Temple and Lehmann bounds for the Cornell potential for strangeonium in the s wave

In the continuum in three dimensions, H = −2∇² + V(r), in GeV and GeV⁻¹, for two quarks of mass 0.5, with V(r) = −0.4/r + 0.2r. Bound the lowest level E with ℓ = 0, using N-term polynomials in r times r e^(−0.5r) or in r² times r e^(−0.07r²) as reduced radial functions. Errors are relative to the kinetic energy.

Bounds are rounded outwards (lower ones down, upper ones up), and Temple's parameter ρ is rounded down. Errors and the gap come from the printed numbers.

Temple's bound, E ≥ ⟨H⟩ − σ²/(ρ − ⟨H⟩) with σ² = ⟨H²⟩ − ⟨H⟩², follows from (H − E)(H − ρ) ≥ 0. It needs a ρ above ⟨H⟩ and no higher than the rest of this sector's spectrum. Interval arithmetic shows V ≥ 2.3583 − 0.00526848/sinh²(0.14r) − 2.33857792 sech²(0.14r). That Pöschl–Teller potential, a constant plus 2[α²s(s − 1)/sinh²(αr) − α²b(b + 1) sech²(αr)] with α = 0.14, s = 0.84 and b = 7.24, adds 2[−α²(b − s − 2n)²] to that constant for n nodes. It therefore has its second level at 2.3583 + 2[−(0.14·4.4)²] ≈ 1.5994, so take ρ = 1.59. For reference, node counting gives 0.8445970 < E < 0.8445971, with a kinetic energy near 0.396. The tables give the N-term Ritz upper bound, that state's variance and Temple bound, and Lehmann's lower bound. Brackets give errors from the middle of the node count's interval.

For u = r e^(−0.5r), Hu/u = 1.6/r − 0.5 + 0.2r. ⟨1/r⟩ = 1/2 = 0.5 and ⟨r⟩ = 3, so ⟨H⟩ ≈ 0.900000. The square is 2.56/r² − 1.6/r + 0.89 − 0.2r + 0.04r², so ⟨H²⟩ ≈ 1.2800 − 0.8000 + 0.8900 − 0.6000 + 0.4800 ≈ 1.2500 and σ² ≈ 0.4400. Temple subtracts 0.4400/0.6900 ≈ 0.6377.
With u normalized and ru added, the matrices of 1, H and H² are S ≈ [[1, 3], [3, 12]], H ≈ [[0.9, 2.5], [2.5, 12.8]] and G ≈ [[1.25, 1.15], [1.15, 17.64]]. From the unrounded entries, Ritz's equation is λ² − 2.86667λ + 1.75667 ≈ 0. Lehmann's bound, the best Temple bound in the span, is the root below ρ of det(G − ρH − λ(H − ρS)), here λ² − 11.9770λ + 9.13719 ≈ 0.
N | Ritz | its σ² | its Temple bound | Lehmann
1 | 0.900 (14%) | 0.440 | 0.262 (147%) | 0.262 (147%)
2 | 0.8877 (11%) | 0.2133 | 0.583 (66%) | 0.818 (6.7%)
3 | 0.8492 (1.2%) | 0.00950 | 0.8363 (2.1%) | 0.8403 (1.1%)
4 | 0.8458 (0.30%) | 0.0237 | 0.813 (8.0%) | 0.8403 (1.1%)
6 | 0.84475 (0.039%) | 0.000955 | 0.8434 (0.30%) | 0.84427 (0.083%)
8 | 0.844610 (0.0033%) | 0.000471 | 0.84397 (0.16%) | 0.844498 (0.025%)
At N = 8 (40 ms), the Ritz state's innermost 1% of probability carries 86% of σ², and its outermost 1% carries 3%. The node count's ρ = 1.65 would take Lehmann's bound to 0.844581 (0.0041%).

For u = r e^(−0.07r²), Hu/u = −0.4/r + 0.84 + 0.2r − 0.0392r². ⟨1/r⟩ = √14/(5√π) ≈ 0.4222008, ⟨r⟩ = 10√14/(7√π) ≈ 3.015720 and ⟨r²⟩ = 75/7 ≈ 10.71429, so ⟨H⟩ ≈ 0.854264. The square is 0.16/r² − 0.672/r + 0.5456 + 0.36736r − 0.025856r² − 0.01568r³ + 0.00153664r⁴, so ⟨H²⟩ ≈ 0.044800 − 0.283719 + 0.545600 + 1.107855 − 0.277029 − 0.675521 + 0.294000 ≈ 0.75599 and σ² ≈ 0.02622. Temple subtracts 0.02622/0.7357 ≈ 0.03564.
Adding r²u gives S ≈ [[1, 10.7143], [10.7143, 191.327]], H ≈ [[0.854264, 8.91006], [8.91006, 226.332]] and G ≈ [[0.755986, 7.46135], [7.46135, 312.424]]. From the unrounded entries, Ritz's equation is λ² − 2.59825λ + 1.48905 ≈ 0. Lehmann's is λ² − 3.11197λ + 1.87772 ≈ 0.
N | Ritz | its σ² | its Temple bound | Lehmann
1 | 0.8543 (2.5%) | 0.0262 | 0.818 (6.7%) | 0.818 (6.7%)
2 | 0.8534 (2.2%) | 0.0255 | 0.818 (6.7%) | 0.818 (6.7%)
3 | 0.8464 (0.46%) | 0.0135 | 0.828 (4.2%) | 0.831 (3.4%)
4 | 0.8460 (0.35%) | 0.0125 | 0.829 (3.9%) | 0.831 (3.4%)
6 | 0.84521 (0.15%) | 0.00945 | 0.832 (3.2%) | 0.834 (2.7%)
8 | 0.84496 (0.092%) | 0.00796 | 0.834 (2.7%) | 0.8357 (2.2%)
At N = 8 (60 ms), the Ritz state's innermost 1% of probability carries 81% of σ², and its outermost 1% carries 2%.

With ρ = 1.59, the tables give at best 0.844498 ≤ E ≤ 0.844610, a gap of 0.028%.